Borromean windows of AABC and its parts, in Gaussian wells

Particles move in the three-dimensional continuum at zero total momentum, with H = Σkᵢpᵢ² + gΣxᵢⱼ v(rᵢⱼ), p = −i∇ and v(r) = −exp(−r²). Here k = ħ²/2m is 1/5 for A, 1 for B and 1/5 for C, and x is 0 for AA, 1 for AB, 0.33 for AC and 1 for BC. Like particles are bosons. For AAB, AAC, ABC and AABC, numbered as written, bound the critical g above which H has negative spectrum. Which can be bound while none of their parts is?

Bounds are rounded outwards (lower ones down, upper ones up), which can only narrow a proved window. The table's ratios come from the printed bounds, and are also rounded outwards.

Counting nodes at zero energy shows that p² + gv first binds at g₀ ∈ [2.684, 2.6841]. So a pair binds at g₀(kᵢ + kⱼ)/x, which is in [3.220, 3.221] for AB, [3.253, 3.254] for AC and [3.220, 3.221] for BC.
If the kinetic energy T is at least Σaᵢⱼpᵢⱼ², with each pᵢⱼ conjugate to rᵢⱼ, then H ≥ 0 for g ≤ g₀ min(a/x). The naive shares (kᵢ + kⱼ)/(number of bodies − 1) drop each pair's overall motion, and Hall and Post's (kᵢ + kⱼ)(mᵢ + mⱼ)/Σm do not. Better still, take a simplex with squared edges Dᵢⱼ, put (Dⱼₗ − Dᵢₗ)/2Dᵢⱼ of each spectator's pₗ into pᵢⱼ, match T whenever pᵢ = −pⱼ and the rest vanish, and tune D until a is nearly proportional to x. Shares and their equations are exact rationals, used unrounded, and decimals of a/x are rounded down. In the other direction, a trial state has negative energy above g = ⟨T⟩/⟨−Σxv⟩.

AAB. For AB, the naive a/x = 3/5 gives 1.610, and Hall and Post's 0.6545 gives 1.756. Edges D₁₂ = 24 and D₁₃ = 26 give p₁₂ = (p₁ − p₂)/2 and p₁₃ = (p₁ − p₃)/2 + (1/26)p₂. Matching needs
a₁₂ + 0.4260 a₁₃ ≈ 0.4
(1/4) a₁₂ + 1.2899 a₁₃ ≈ 1.2
so T = 0.004 p₁₂² + 0.9295 (p₁₃² + p₂₃²). Now a/x ≥ 0.9295, and nothing binds up to 2.494. A Gaussian with ⟨r²⟩ ≈ (2.78, 3.00) has ⟨T⟩ ≤ 1.398 and ⟨Σxv⟩ ≤ −0.3849, so its energy is negative from g = 3.633.

AAC. For AC, the naive a/x = 20/33 gives 1.626, and Hall and Post's 0.8080 gives 2.168. Edges D₁₂ = 38 and D₁₃ = 26 give p₁₂ = (p₁ − p₂)/2 and p₁₃ = (p₁ − p₃)/2 − (3/13)p₂. Matching needs
a₁₂ + (361/338) a₁₃ = 2/5
(1/4) a₁₂ + (725/676) a₁₃ = 2/5
so T = (4/1815) p₁₂² + (676/1815) (p₁₃² + p₂₃²). Now a/x ≥ 1.128, and nothing binds up to 3.027. A Gaussian with ⟨r²⟩ ≈ (4.39, 3.00) has ⟨T⟩ ≤ 0.5599 and ⟨Σxv⟩ ≤ −0.1270, so its energy is negative from g = 4.409.

ABC. For AB, AC and BC, the naive a/x = (3/5, 20/33, 3/5) gives 1.610, and Hall and Post's (0.6545, 1.101, 0.6545) gives 1.756. Edges D₁₂ = 13, D₁₃ = 8 and D₂₃ = 13 give p₁₂ = (p₁ − p₂)/2 + (5/26)p₃, p₁₃ = (p₁ − p₃)/2 and p₂₃ = (p₂ − p₃)/2 − (5/26)p₁. Matching needs
a₁₂ + (1/4) a₁₃ + (81/169) a₂₃ = 6/5
(16/169) a₁₂ + a₁₃ + (16/169) a₂₃ = 2/5
(81/169) a₁₂ + (1/4) a₁₃ + a₂₃ = 6/5
so T = (169/220) p₁₂² + (14/55) p₁₃² + (169/220) p₂₃². Now a/x ≥ (0.7681, 0.7713, 0.7681), and nothing binds up to 2.061. A Gaussian with ⟨r²⟩ ≈ (3.26, 2.18, 3.26) has ⟨T⟩ ≤ 1.326 and ⟨Σxv⟩ ≤ −0.4399, so its energy is negative from g = 3.015.

AABC. For AB, AC and BC, the naive a/x = (2/5, 0.4040, 2/5) gives 1.073, and Hall and Post's (9/20, 25/33, 9/20) gives 1.207. Edges D₁₂ = 88, D₁₃ = 103, D₁₄ = 70 and D₃₄ = 94 give p₁₂ = (p₁ − p₂)/2, p₁₃ = (p₁ − p₃)/2 + (15/206)p₂ + (12/103)p₄, p₁₄ = (p₁ − p₄)/2 − (9/70)p₂ − (9/140)p₃ and p₃₄ = (p₃ − p₄)/2 − (33/188)(p₁ + p₂). Matching needs
a₁₂ + 0.3650 a₁₃ + 0.7902 a₁₄ ≈ 0.4
(1/4) a₁₂ + 1.3281 a₁₃ + 0.3226 a₁₄ + 0.4563 a₃₄ ≈ 1.2
(1/4) a₁₂ + 0.1490 a₁₃ + 1.1380 a₁₄ + 0.1053 a₃₄ ≈ 0.4
0.7602 a₁₃ + 0.3797 a₁₄ + a₃₄ ≈ 1.2
so T ≈ 0.004573 p₁₂² + 0.6320 (p₁₃² + p₂₃²) + 0.2085 (p₁₄² + p₂₄²) + 0.6404 p₃₄². Now a/x ≥ (0.6319, 0.6318, 0.6404), and nothing binds up to 1.695. A Gaussian with ⟨r²⟩ ≈ (2.92, 3.32, 2.37, 3.07) has ⟨T⟩ ≤ 1.727 and ⟨Σxv⟩ ≤ −0.6944, so its energy is negative from g = 2.488.

Sums of correlated Gaussians (their number and time in brackets) give upper bounds. The last column is the critical g relative to the g at which one of the cluster's pairs first binds, so it is at most 1.
cluster | critical g ≥ | ≤, small basis | ≤, large basis | ratio
AAB | 2.494 | 2.905 (8, 0.1 s) | 2.898 (32, 1.0 s) | [0.774, 0.900]
AAC | 3.027 | 3.261 (8, 0.1 s) | 3.230 (32, 0.8 s) | [0.930, 0.993]
ABC | 2.061 | 2.485 (8, 0.08 s) | 2.463 (32, 0.7 s) | [0.639, 0.765]
AABC | 1.695 | 2.144 (10, 0.2 s) | 2.135 (48, 3.4 s) | [0.526, 0.664]
AAB is bound with no bound part for 2.898 < g ≤ 3.220. AAC is bound with no bound part for 3.230 < g ≤ 3.253. ABC is bound with no bound part for 2.463 < g ≤ 3.220. AABC has negative spectrum before any pair does, but ABC is only excluded up to 2.061, so which of them binds first is undecided.